Casimir bounds for Ni₈Mn₆ as a polyhedron of 2 triangles, 7 quadrilaterals and 2 hexagons

Sites 1, 2, 3, 12, 13, 14 are Mn²⁺ (s = 5/2); sites 4…11 are Ni²⁺ (s = 1). H = Σ J Sᵢ·Sⱼ over 23 bonds (model values, cm⁻¹):
J = 12 on 2–7, 3–4, 8–13, 11–12
J = 4 on 5–6, 9–10
J = −4 on 4–5, 4–7, 4–11, 5–10, 6–7, 6–9, 7–8, 8–9, 8–11, 10–11
J = 2 on 1–2, 1–3, 1–14, 2–3, 12–13, 12–14, 13–14
Bound E₀, the lowest of its 3.1×10⁸ energies, by splitting H into solvable pieces.

Bounds are rounded outwards (lower ones down, upper ones up). Gaps, the slack and its shares come from the printed numbers.

If H is a sum of pieces, E₀ is at least the sum of their lowest eigenvalues. S(A) sums the spins on the sites A, so S(A)² = Σ s(s+1) + 2Σ Sᵢ·Sⱼ. Two such spins of sizes a and b, coupled to c (written a ⊗ b → c), have S(A)·S(B) = [c(c+1) − a(a+1) − b(b+1)]/2. Images are under the 4 symmetries generated by (2 3)(4 7)(5 6)(8 11)(9 10)(12 13) and (1 14)(2 12)(3 13)(4 8)(5 9)(6 10)(7 11).

Minimizing each bond, E₀ ≥ −7×2×(5/2)×(5/2 + 1) − 4×12×1×(5/2 + 1) − 10×4×1×1 − 2×4×1×(1 + 1) = −346.5. That would need S₁·S(2,3,14) = −3×8.75 = −26.25, below its minimum −21.25.

A star is a site with some of its neighbours. A linear program shares the couplings among stars:
  S₁·S(2,3,14) ≥ −(5/2)×(15/2 + 1) = −21.25; likewise S₁₄·S(1,12,13)
  S₂·S(1,3,7) ≥ −(5/2)×(6 + 1) = −17.5; likewise S₃·S(1,2,4), S₁₂·S(11,13,14) and S₁₃·S(8,12,14)
  11 S₂·S₇ ≥ −11×1×(5/2 + 1) = −38.5; likewise S₃·S₄, S₈·S₁₃ and S₁₁·S₁₂
  −4 S₄·S₅ ≥ −4×1×1 = −4; likewise S₆·S₇, S₈·S₉ and S₁₀·S₁₁
  −4 S₄·S₇ ≥ −4×1×1 = −4; likewise S₈·S₁₁
  −4 S₄·S₁₁ ≥ −4×1×1 = −4; likewise S₇·S₈
  4 S₅·S₆ ≥ −4×1×(1 + 1) = −8; likewise S₉·S₁₀
  −4 S₅·S₁₀ ≥ −4×1×1 = −4; likewise S₆·S₉
Pairs in several pieces get their full J: 2×1 = 2 on 1–2, 1–14, 2–3; 11 + 1 = 12 on 2–7 (and pairs equivalent by symmetry). So E₀ ≥ −2×21.25 − 4×17.5 − 4×38.5 − 4×4 − 2×4 − 2×4 − 2×8 − 2×4 = −322.5. No weights do better: ⟨Sᵢ·Sⱼ⟩ = −6.25 on 1–2, 1–3, 12–14, 13–14; −8.75 on 1–14; −7.75 on 2–3, 12–13; −3.5 on 2–7, 3–4, 8–13, 11–12; 1 on 4–5, 4–7, 4–11, 5–10, 6–7, 6–9, 7–8, 8–9, 8–11, 10–11; −2 on 5–6, 9–10 obeys all such inequalities at this energy. But it makes S(1,2,3)² = 26.25 + 2×(−2×6.25 − 7.75) = −14.25, below its minimum 0.75.

Adding triangles:
  S(1,2,3)² ≥ (1/2)×(3/2) = 0.75; likewise S(12,13,14)²
  2 S₁·S₁₄ ≥ −2×(5/2)×(5/2 + 1) = −17.5
  12 S₂·S₇ ≥ −12×1×(5/2 + 1) = −42; likewise S₃·S₄, S₈·S₁₃ and S₁₁·S₁₂
  −4 S₄·S₅ ≥ −4×1×1 = −4; likewise S₆·S₇, S₈·S₉ and S₁₀·S₁₁
  −4 S₄·S₇ ≥ −4×1×1 = −4; likewise S₈·S₁₁
  −4 S₄·S₁₁ ≥ −4×1×1 = −4; likewise S₇·S₈
  4 S₅·S₆ ≥ −4×1×(1 + 1) = −8; likewise S₉·S₁₀
  −4 S₅·S₁₀ ≥ −4×1×1 = −4; likewise S₆·S₉
Subtract the squares' s(s+1) terms, 6×8.75 = 52.5. So E₀ ≥ 2×0.75 − 17.5 − 4×42 − 4×4 − 2×4 − 2×4 − 2×8 − 2×4 − 52.5 = −292.5. Bicliques such as S(2,4)·S(3,7) gain nothing.

Any state's mean energy bounds E₀ from above. A collinear state with 3, 6, 7, 8, 9, 12, 14 down frustrates 1–2, 4–7, 8–11, 12–14 and gives −4×30 − 5×12.5 − 10×4 + 2×4 + 2×12.5 = −189.5. In a coupled state Sᵢ acts as gᵢS(A) (projection theorem), with g = 1 at first. Joining A to B adds the energy K times the product S(A)·S(B), where K = Σ J gᵢgⱼ over the bonds between them:
  Align S(5,10) to 2: g = 1/2, inner bonds −4×1 = −4.
  Align S(6,9) to 2: g = 1/2, inner bonds −4×1 = −4.
  S₁₁ with S₁₂, 1 ⊗ 5/2 → 3/2: product (3.75 − 2 − 8.75)/2 = −3.5, K = 12, energy −42; g scales by (2 − 3.5)/3.75 = −2/5 and 7/5.
  S₈ with S₁₃, 1 ⊗ 5/2 → 3/2: product (3.75 − 2 − 8.75)/2 = −3.5, K = 12, energy −42; g scales by (2 − 3.5)/3.75 = −2/5 and 7/5.
  S₃ with S₄, 5/2 ⊗ 1 → 3/2: product (3.75 − 8.75 − 2)/2 = −3.5, K = 12, energy −42; g scales by (8.75 − 3.5)/3.75 = 7/5 and −2/5.
  S₂ with S₇, 5/2 ⊗ 1 → 3/2: product (3.75 − 8.75 − 2)/2 = −3.5, K = 12, energy −42; g scales by (8.75 − 3.5)/3.75 = 7/5 and −2/5.
  S(2,7) with S(3,4), 3/2 ⊗ 3/2 → 2: product (6 − 3.75 − 3.75)/2 = −0.75, K = 2×(7/5)×(7/5) − 4×(−2/5)×(−2/5) = 3.28, energy −2.46; g scales by 1/2 and 1/2.
  S(8,13) with S(11,12), 3/2 ⊗ 3/2 → 2: product (6 − 3.75 − 3.75)/2 = −0.75, K = −4×(−2/5)×(−2/5) + 2×(7/5)×(7/5) = 3.28, energy −2.46; g scales by 1/2 and 1/2.
  S(5,10) with S(6,9), 2 ⊗ 2 → 0: product (0 − 6 − 6)/2 = −6, K = 2×4×(1/2)×(1/2) = 2, energy −12.
  S₁ with S(8,11,12,13), 5/2 ⊗ 2 → 9/2: product (24.75 − 8.75 − 6)/2 = 5, K = 0, energy 0; g scales by (8.75 + 5)/24.75 = 5/9 and 4/9.
  S(1,8,11,12,13) with S(2,3,4,7), 9/2 ⊗ 2 → 5/2: product (8.75 − 24.75 − 6)/2 = −11, K = 2×2×(5/9)×(7/10) − 2×4×(−1/5)×(−4/45) = 106/75, energy −1166/75; g scales by (24.75 − 11)/8.75 = 11/7 and −4/7.
  S(1,2,3,4,7,8,11,12,13) with S₁₄, 5/2 ⊗ 5/2 → 0: product (0 − 8.75 − 8.75)/2 = −8.75, K = 2×(55/63) + 2×2×(22/45) = 1166/315, energy −583/18.
So E₀ ≤ −2×4 − 4×42 − 2×2.46 − 12 − 1166/75 − 583/18 = −21677/90, with S = 0.

method | certified E₀ | relative gap to −253.43
23 bonds | ≥ −346.50 | 37%
+ 84 stars | ≥ −322.50 | 27%
+ 2 triangles | ≥ −292.50 | 15%
+ 8 bicliques | ≥ −292.50 | 15%
+ mixtures of S(A)², S(B)², S(A)·S(B) on pairs, ≤ 6 connected sites, stars or bicliques (0.4 s) | ≥ −274.04 | 8.1%
SDP, ⟨O†O⟩ ≥ 0 for O linear in the spins (28 moments, <0.1 s) | ≥ −332.24 | 31%
SDP, O quadratic (1127 moments, 2 s) | ≥ −255.60 | 0.86%
collinear | ≤ −189.50 | 25%
coupled | ≤ −240.85 | 5.0%
matrix-product state (80 multiplets kept, S = 0, 3 s) | ≤ −253.43 | 0

Uncertified ⟨Sᵢ·Sⱼ⟩, averaged over images, in the matrix-product state (coupled state in brackets): −3.47 (−4.28) on 1–2, −7.34 (−7.64) on 1–14, −3.52 (−1.47) on 2–3, −3.45 (−3.50) on 2–7, 0.70 (0.00) on 4–5, −0.31 (−0.12) on 4–7, 0.37 (−0.20) on 4–11, −1.51 (−1.50) on 5–6, 0.92 (1.00) on 5–10. The last split's slack, −253.43 + 292.5 = 39.07, divides among its pieces by how far their means in that state (from unrounded correlations) exceed their minima:
piece | mean | minimum | share with images
−4 S₄·S₇ | 1.2 | −4 | 27%
S(1,2,3)² | 5.3 | 0.75 | 23%
−4 S₄·S₁₁ | −1.5 | −4 | 13%
−4 S₄·S₅ | −2.8 | −4 | 12%
4 S₅·S₆ | −6.0 | −8 | 10%
2 S₁·S₁₄ | −14.7 | −17.5 | 7%
12 S₂·S₇ | −41.45 | −42 | 6%
−4 S₅·S₁₀ | −3.66 | −4 | 2%